Ground-state bootstrap of a loop of three Josephson junctions

Superconducting islands 1 and 2 and the ground, 0, are joined by the junctions 1–0, 1–2 (area 0.5) and 2–0 (two pairs at a time). A junction of the default area, 1, has capacitance C and Josephson energy 0.5, in units of e²/2C. H = 4nᵀc⁻¹n + V, where c is the capacitance matrix in units of C, nⱼ = −i ∂/∂φⱼ counts Cooper pairs, with no cut-off, and
  V = −0.5 cos φ₁ − 0.25 cos(φ₁ − φ₂) − 0.5 cos 2φ₂.
Bound the ground energy E₀ on both sides.

Bounds, including derived ones, are rounded outwards (lower ones down, upper ones up). Gaps and growth factors come from the printed numbers, and keep two significant digits.

Here c = [1.5, −0.5; −0.5, 1.5], so the charging energy is 3n₁² + 2n₁n₂ + 3n₂². The ground state is invariant under (φ₁, φ₂) → (−φ₁, −φ₂). For an angle θ, write i[H, θ] = 2κm with [θ, m] = i, and V′ = i[m, V]. The stationarity of m sin tθ is the recursion 2κt⟨m cos tθ m⟩ = ⟨V′ sin tθ⟩ − ½κt³⟨cos tθ⟩. For instance, at t = 1:
  θ = φ₁: κ = 3, m = (3n₁ + n₂)/3, V′ = (3 sin φ₁ + sin(φ₁ − φ₂) + 2 sin 2φ₂)/6
    ⟨m cos θ m⟩ = (3 − 18⟨cos φ₁⟩ + ⟨cos φ₂⟩ − 3⟨cos 2φ₁⟩ − ⟨cos(2φ₁ − φ₂)⟩ − 2⟨cos(φ₁ + 2φ₂)⟩ + 2⟨cos(φ₁ − 2φ₂)⟩)/72
  θ = φ₁ − φ₂: κ = 4, m = 0.5n₁ − 0.5n₂, V′ = 0.25 sin φ₁ + 0.25 sin(φ₁ − φ₂) − 0.5 sin 2φ₂
    ⟨m cos θ m⟩ = (1 + ⟨cos φ₂⟩ + 2⟨cos(φ₁ + φ₂)⟩ − 16⟨cos(φ₁ − φ₂)⟩ − ⟨cos(2φ₁ − φ₂)⟩ − ⟨cos(2φ₁ − 2φ₂)⟩ − 2⟨cos(φ₁ − 3φ₂)⟩)/64
  θ = 2φ₂: κ = 12, m = (n₁ + 3n₂)/6, V′ = (sin φ₁ − sin(φ₁ − φ₂) + 6 sin 2φ₂)/12
    ⟨m cos θ m⟩ = (6 + ⟨cos(φ₁ + φ₂)⟩ − 144⟨cos 2φ₂⟩ − ⟨cos(φ₁ + 2φ₂)⟩ + ⟨cos(φ₁ − 2φ₂)⟩ − ⟨cos(φ₁ − 3φ₂)⟩ − 6⟨cos 4φ₂⟩)/576

For a real periodic F, H is the local energy ε = (H exp F)/exp F plus a positive form in the operators ∂ⱼ − ∂ⱼF. Take
  F = 0.15 cos φ₁ + 0.06 cos(φ₁ − φ₂) + 0.04 cos 2φ₂
  ∂₁F = −0.15 sin φ₁ − 0.06 sin(φ₁ − φ₂)
  ∂₂F = 0.06 sin(φ₁ − φ₂) − 0.08 sin 2φ₂
  ε = −0.05055 − 0.05 cos φ₁ − 0.018 cos φ₂ + 0.03375 cos 2φ₁ − 0.0096 cos(φ₁ + φ₂) − 0.01 cos(φ₁ − φ₂) − 0.02 cos 2φ₂ + 0.018 cos(2φ₁ − φ₂) + 0.012 cos(φ₁ + 2φ₂) − 0.012 cos(φ₁ − 2φ₂) + 0.0072 cos(2φ₁ − 2φ₂) + 0.0096 cos(φ₁ − 3φ₂) + 0.0096 cos 4φ₂
A sum of squares proves ε ≥ −0.149, so E₀ ≥ −0.149.

At level L, an operator O combines products of up to L of V's exponentials, and of up to L − 1 with one nⱼ. Every state has ⟨O†O⟩ ≥ 0, and the ground state is stationary and has ⟨O†[H, O]⟩ ≥ 0 too. The least and greatest ⟨H⟩ that they allow bound E₀, by exactly checked semidefinite duals. The gap is from the lower bound to the best trial energy, relative to the energy gained from V, −E₀ ≈ 0.0595.

L | operators | lower, from ⟨O†O⟩ alone | lower | upper | gap | seconds
1 | 9 | −0.1489 | −0.0761 | none | 0.28 | 0.08
2 | 39 | −0.05984 | −0.0595294 | 2.7797 | 3.8×10⁻⁵ | 0.7
3 | 103 | −0.05952782 | −0.0595271610 | 1.2523 | 1.7×10⁻⁹ | 16

Trial states give E₀ ≤ −0.0518 (a product state) and E₀ ≤ −0.0595271609 (all |nⱼ| ≤ 15). The bootstrap's upper bound can't pass about 0.79, the ground energy with n shifted by (0.5, 0.5), whose commutators are the same. With constraints left out at level 2:

restriction | lower | distance from the best trial energy grows by
no exponential multiplies an nⱼ | −0.06005 | ×230
⟨O†[H, O]⟩ ≥ 0 only at level 1, stationarity kept | −0.05977 | ×110
no product of two exponentials | −0.0606 | ×480
no new operator uses φ₁ | −0.0620 | ×1100
no new operator uses φ₁ − φ₂ | −0.05999 | ×210

The constraints bound other means too. The last two columns are uncertified.

mean of | certified at level 2, with ⟨H⟩ ≤ the trial energy | an optimum of ⟨O†O⟩ ≥ 0 at level 1 | product state
cos φ₁ | [0.16320, 0.16348] | 0.31 | 0.16
cos(φ₁ − φ₂) | [0.06326, 0.06354] | 0.24 | 0.0025
cos 2φ₂ | [0.04173, 0.04181] | 0.13 | 0.042
n₁² | [0.01539, 0.01544] | 0.029 | 0.014
n₁n₂ | [−0.001980, −0.001963] | −0.0070 | 0 within 10⁻⁴
n₂² | [0.005515, 0.005543] | 0.019 | 0.0036

O = −sin φ₁ has zero mean, ⟨O[H, O]⟩ ≤ 1.516 and ⟨O²⟩ ≥ 0.494, so E₁ − E₀ ≤ 3.069 (diagonalization gives 2.702). Second-order perturbation theory gives −0.059896, which is provably too low.